Bosons with attraction between neighbours on the body-centred cubic lattice at filling 1/2

Each site of the infinite body-centred cubic lattice holds any number of bosons, n = b†b. A site has 8 neighbours.
H = −Σ_⟨ij⟩ K_ij − 0.2 Σ_⟨ij⟩ n_i n_j + Σ u_i, with K_ij = b_i†b_j + h.c. and u = 3n(n − 1).
Bound e, the lowest energy per site at mean density ⟨n⟩ = 1/2.

Bounds are rounded outwards (lower ones down, upper ones up). Gaps come from the printed numbers.

Anderson's bound writes H as a sum of overlapping cluster Hamiltonians h, each at least its lowest level. A chemical potential handles the density: replacing u by v = u + 6.3n shifts e by 3.15. Each h conserves N = Σ n, so small N can be diagonalized (levels at or near the minimum are rounded down, to certified floors). For the tail of large N, h is bounded by a sum of one-site floors, since ±K_ij ≤ n_i + n_j, and 2n_i n_j ≤ n_i² + n_j².
A bond has h = −K₁₂ − 0.2n₁n₂ + (1/8)(v₁ + v₂). On |1, 1⟩, |2, 0⟩ (symmetrized) it is [11/8, −2; −2, 2.325]. For N = 0…3 the lowest levels are 0, −0.2126, −0.206, 0.054. For whole n the floor is 0.275n² − 0.5875n ≥ 0.3n − 0.675 on each end, so h ≥ 0.3N − 1.35, which is at least −0.15 from N = 4 on. So e ≥ −3.15 + 4 × (−0.2126) ≥ −4.001.

For the star of bonds around a site, let h be 0.53u + 3.31n at the centre, plus the mean of 0.47u + 3.31n − 4K − 0.8n n_centre over its 8 neighbours. For N = 0…7 the lowest levels are 0, −0.162, −0.279, −0.355, −0.3917, −0.3916, −0.355, −0.282, and none is below −0.174 from there to N = 19. For whole n the floor is 1.19n² − 2.28n ≥ 0.3n − 1.39 on the centre and 0.12625n² − 0.2625n ≥ 0.3n − 0.62 on each of 8 tips, so h ≥ 0.3N − 6.35, which is at least −0.35 from N = 20 on. The stars add up to H with u replaced by u + 6.62n, so e ≥ −3.31 − 0.3917 ≥ −3.702.

Trial states bound e from above. The best Gutzwiller product of one-site states that was found has probabilities P(0), P(1), … ≈ 0.569, 0.366, 0.061, 0.004, <0.001, … with |⟨b⟩| = 0.70. From its unrounded amplitudes, on-site energy 0.441, neighbours' interaction −0.2 and hopping −3.872 give e ≤ −3.631. Products of clusters of 2 sites, holding 1/8 of the bonds, give −3.631. Those of 4 sites, holding 1/4 of the bonds, give −3.632.

In the table, a cluster's bonds first have equal weights within a class, each with its share of its ends. Then each u, n, K_ij and n_i n_j gets its own weight. The chemical potential is optimized for every entry. Sectors up to the listed N are certified one by one, on symmetric states, which hold the lowest level by Perron–Frobenius. Gaps from the reweighted bounds to −3.632 are relative to T = 3.87, the size of the hopping energy in the cluster product.
clusters | sites | N ≤ | states in the largest sector | e ≥ (equal) | e ≥ (reweighted) | gap | seconds
bonds | 2 | 24 | 13 | −4.001 | −4.001 | 9.5% | 0.04
4-rings | 4, 4 | 8 | 29 | −3.808 | −3.808 | 4.5% | 0.06
stars | 9 | 21 | 2624 | −3.702 | −3.702 | 1.8% | 1

For the stars, leaving the weights of n or of u unoptimized gives −3.702 or −3.702. With all weights free, also making equivalent sites agree on every P(n) up to n = 4 adds nothing visible. At the reweighted optimum (−3.702) the 9-site cluster has N = 4 and 5 with weights 0.50 and 0.50, and P(n) ≈ 0.558, 0.387, 0.053, 0.002, <0.001, … on a site of degree 8, against 0.569, 0.367, 0.060, 0.004, <0.001, … in the cluster product. Thus −3.702 ≤ e ≤ −3.632.

With the hopping scaled by s, using reweighted stars:
s | e ≥ | Gutzwiller e ≤ | its largest |⟨b⟩|
1/4 | −0.897 | −0.865 | 0.63
1/2 | −1.788 | −1.735 | 0.68
3/4 | −2.734 | −2.670 | 0.69
5/4 | −4.681 | −4.604 | 0.70
3/2 | −5.665 | −5.584 | 0.70
2 | −7.644 | −7.557 | 0.70
As e is concave in s, the true hopping energy at s = 1 is at least (−7.644 + 3.632)/1 = −4.012 and at most (−3.632 + 1.788)/0.5 = −3.688.